Effective mass along ∇x from the ground state's density, in a face-centred cubic lattice with space group F4̄3m

In the infinite continuum, H = −∇² + (∇²√ρ)/√ρ has ground state √ρ, where

ρ = 1 − 0.6 C₁ + 0.6 C₂ + 0.4 C₃
C₁ = cos x cos y cos z
C₂ = sin x sin y sin z
C₃ = sin 3x sin y sin z + cyclic

For small k along ∇x the lowest band is φ|k|². Bound φ = m/m*, which is also a mean-field condensate's superfluid fraction at this density. “+ cyclic” adds the two images, under x → y → z → x, of all the terms before it in its sum.

Bounds are rounded outwards (lower ones down, upper ones up). Percentages come from the printed numbers.

For periodic u, the state √ρ exp(iκ(x + u)) has energy κ²J, where J = ⟨ρ|∇(x + u)|²⟩ is a mean over the cell. The best u is exact to order κ², so φ = min J. Subdividing the cell proves 0.13 ≤ ρ ≤ 1.87, so φ ≥ 0.13. By Cauchy–Schwarz, any conserved current also gives a lower bound. A uniform one gives φ ≥ 1/⟨1/ρ⟩ ≥ 0.80, and straight streamlines (Leggett) the mean of each line's harmonic mean, φ ≥ 0.82. At fixed x, ρ averages to 1, so no u(x) improves on φ ≤ 1.

Any u has a residual r = ∇·ρ∇(x + u), and correcting it would lower J by exactly ⟨r (−∇·ρ∇)⁻¹ r⟩. Replacing ρ there by its extremes puts the minimum between J − R/0.13 and J − R/1.87, where R = ⟨r (−∇²)⁻¹ r⟩. These 25 waves are needed, with −∇²f = tf:

wave | t | mean square
f₁ = cos x sin y sin z | 3 | 1/8
f₂ = sin x cos y cos z | 3 | 1/8
f₃ = cos 3x sin y sin z | 11 | 1/8
f₄ = cos x sin 3y sin z + cos x sin y sin 3z | 11 | 1/4
f₅ = sin 2x | 4 | 1/2
f₆ = sin 2x cos 2y + sin 2x cos 2z | 8 | 1/2
f₇ = sin 2y sin 2z | 8 | 1/4
f₈ = cos 2x sin 2y sin 2z | 12 | 1/8
f₉ = sin 2x cos 2y cos 2z | 12 | 1/8
f₁₀ = sin 4x | 16 | 1/2
f₁₁ = sin 4x cos 2y + sin 4x cos 2z | 20 | 1/2
f₁₂ = sin 2x cos 4y + sin 2x cos 4z | 20 | 1/2
f₁₃ = sin 4y sin 2z + sin 2y sin 4z | 20 | 1/2
f₁₄ = cos 4x sin 2y sin 2z | 24 | 1/8
f₁₅ = sin 4x cos 2y cos 2z | 24 | 1/8
f₁₆ = cos 2x sin 4y sin 2z + cos 2x sin 2y sin 4z | 24 | 1/4
f₁₇ = sin 2x cos 4y cos 2z + sin 2x cos 2y cos 4z | 24 | 1/4
f₁₈ = sin 4x cos 4y + sin 4x cos 4z | 32 | 1/2
f₁₉ = sin 6x | 36 | 1/2
f₂₀ = sin 4x cos 4y cos 2z + sin 4x cos 2y cos 4z | 36 | 1/4
f₂₁ = sin 2x cos 4y cos 4z | 36 | 1/8
f₂₂ = sin 6x cos 2y + sin 6x cos 2z | 40 | 1/2
f₂₃ = sin 2x cos 6y + sin 2x cos 6z | 40 | 1/2
f₂₄ = sin 6x cos 2y cos 2z | 44 | 1/8
f₂₅ = sin 2x cos 6y cos 2z + sin 2x cos 2y cos 6z | 44 | 1/4

∇x·∇C₁ = −f₂, ∇x·∇C₂ = f₁ and ∇x·∇C₃ = 3 f₃ + f₄. So u = 0 has r = 0.6 f₁ + 0.6 f₂ + 1.2 f₃ + 0.4 f₄ and R = 0.6²×(1/8)/3 + 0.6²×(1/8)/3 + 1.2²×(1/8)/11 + 0.4²×(1/4)/11 ≈ 0.05000, giving 0.615 ≤ φ ≤ 0.974, which gains nothing from below. Next vary u in f₁, f₂, f₃ and f₄.

−∇·(C₁∇f₁) = (1/2) f₇ + (3/4) f₈
−∇·(C₂∇f₁) = (1/4) f₅ − (1/2) f₆ + (3/4) f₉
−∇·(C₃∇f₁) = −(1/4) f₅ − (1/4) f₉ + (1/2) f₁₀ − (3/4) f₁₁ − (3/4) f₁₂ + f₁₅ + f₁₇
−∇·(C₁∇f₂) = (1/4) f₅ + (1/2) f₆ + (3/4) f₉
−∇·(C₂∇f₂) = (1/2) f₇ − (3/4) f₈
−∇·(C₃∇f₂) = −(1/4) f₈ + (3/4) f₁₃ − f₁₄ − f₁₆
−∇·(C₁∇f₃) = (5/4) f₈ + 2 f₁₄
−∇·(C₂∇f₃) = −(3/4) f₅ + f₆ − (5/4) f₉ + (3/2) f₁₀ − (7/4) f₁₁ + 2 f₁₅
−∇·(C₃∇f₃) = −(1/2) f₆ + (3/2) f₉ + (5/4) f₁₁ + (5/4) f₁₂ − 3 f₁₅ − (3/2) f₁₇ − 2 f₁₈ + (9/4) f₁₉ + (9/4) f₂₀ − (5/2) f₂₂ + (11/4) f₂₄
−∇·(C₁∇f₄) = 2 f₇ + (5/2) f₈ + (7/4) f₁₃ + 2 f₁₆
−∇·(C₂∇f₄) = f₆ − (5/2) f₉ − (7/4) f₁₂ + 2 f₁₇
−∇·(C₃∇f₄) = (1/2) f₅ + (5/4) f₁₁ − (5/4) f₁₂ − 3 f₁₅ − (3/2) f₁₇ − 2 f₁₈ + (9/4) f₂₀ + (9/2) f₂₁ − (5/2) f₂₃ + (11/4) f₂₅

With coefficients c₁, c₂, c₃ and c₄, J = 1 − 0.15 c₁ − 0.15 c₂ − 0.3 c₃ − 0.2 c₄ + 0.375 c₁² + 0.375 c₂² + 1.375 c₃² + 2.75 c₄². Near its minimum, u = 0.2 f₁ + 0.2 f₂ + 0.11 f₃ + 0.04 f₄ has J ≈ 0.9500 and
r = −0.01 f₃ − 0.04 f₄ + 0.0615 f₅ + 0.052 f₆ + 0.048 f₇ + 0.3425 f₈ + 0.0965 f₉ − 0.139 f₁₀ + 0.1005 f₁₁ + 0.067 f₁₂ − 0.018 f₁₃ + 0.212 f₁₄ − 0.032 f₁₅ + 0.128 f₁₆ − 0.038 f₁₇ + 0.12 f₁₈ − 0.099 f₁₉ − 0.135 f₂₀ − 0.072 f₂₁ + 0.11 f₂₂ + 0.04 f₂₃ − 0.121 f₂₄ − 0.044 f₂₅.
Then R ≈ 0.00420 (its largest parts being 29% from f₈, 14% from f₁₀ and 11% from f₅), so 0.917 ≤ φ ≤ 0.948. The best u has the symmetry of ∇x·∇ρ, and all such waves up to a cutoff give:

symmetrized waves in u | J ≤ | φ ≥ | φ ≤ | width/(1 − φ) | time
9 with t ≤ 11 | 0.950 | 0.923 | 0.948 | 45% | 1 ms
23 with t ≤ 24 | 0.9463 | 0.9383 | 0.9457 | 13% | 1 ms
53 with t ≤ 44 | 0.9452 | 0.9438 | 0.9451 | 2.4% | 1 ms
125 with t ≤ 83 | 0.94491 | 0.94477 | 0.94490 | 0.24% | 3 ms
277 with t ≤ 147 | 0.944880 | 0.944867 | 0.944879 | 0.022% | 7 ms
569 with t ≤ 244 | 0.94487692 | 0.94487624 | 0.94487687 | 0.0011% | 19 ms

So 1.05833895 ≤ m*/m ≤ 1.05833967. Second order in ρ − 1 gives 1 − 0.05000, which is provably too high, by about 9.3% of 1 − φ.

Changing the modulation gives:

ρ | second order | certified φ
1 − 0.3 C₁ + 0.3 C₂ + 0.2 C₃ | 0.9875 | [0.9872, 0.9873]
1 + 0.6 C₂ + 0.4 C₃ | 0.9650 | [0.9629, 0.9630]
1 − 0.6 C₁ + 0.6 C₂ | 0.9700 | [0.9686, 0.9687]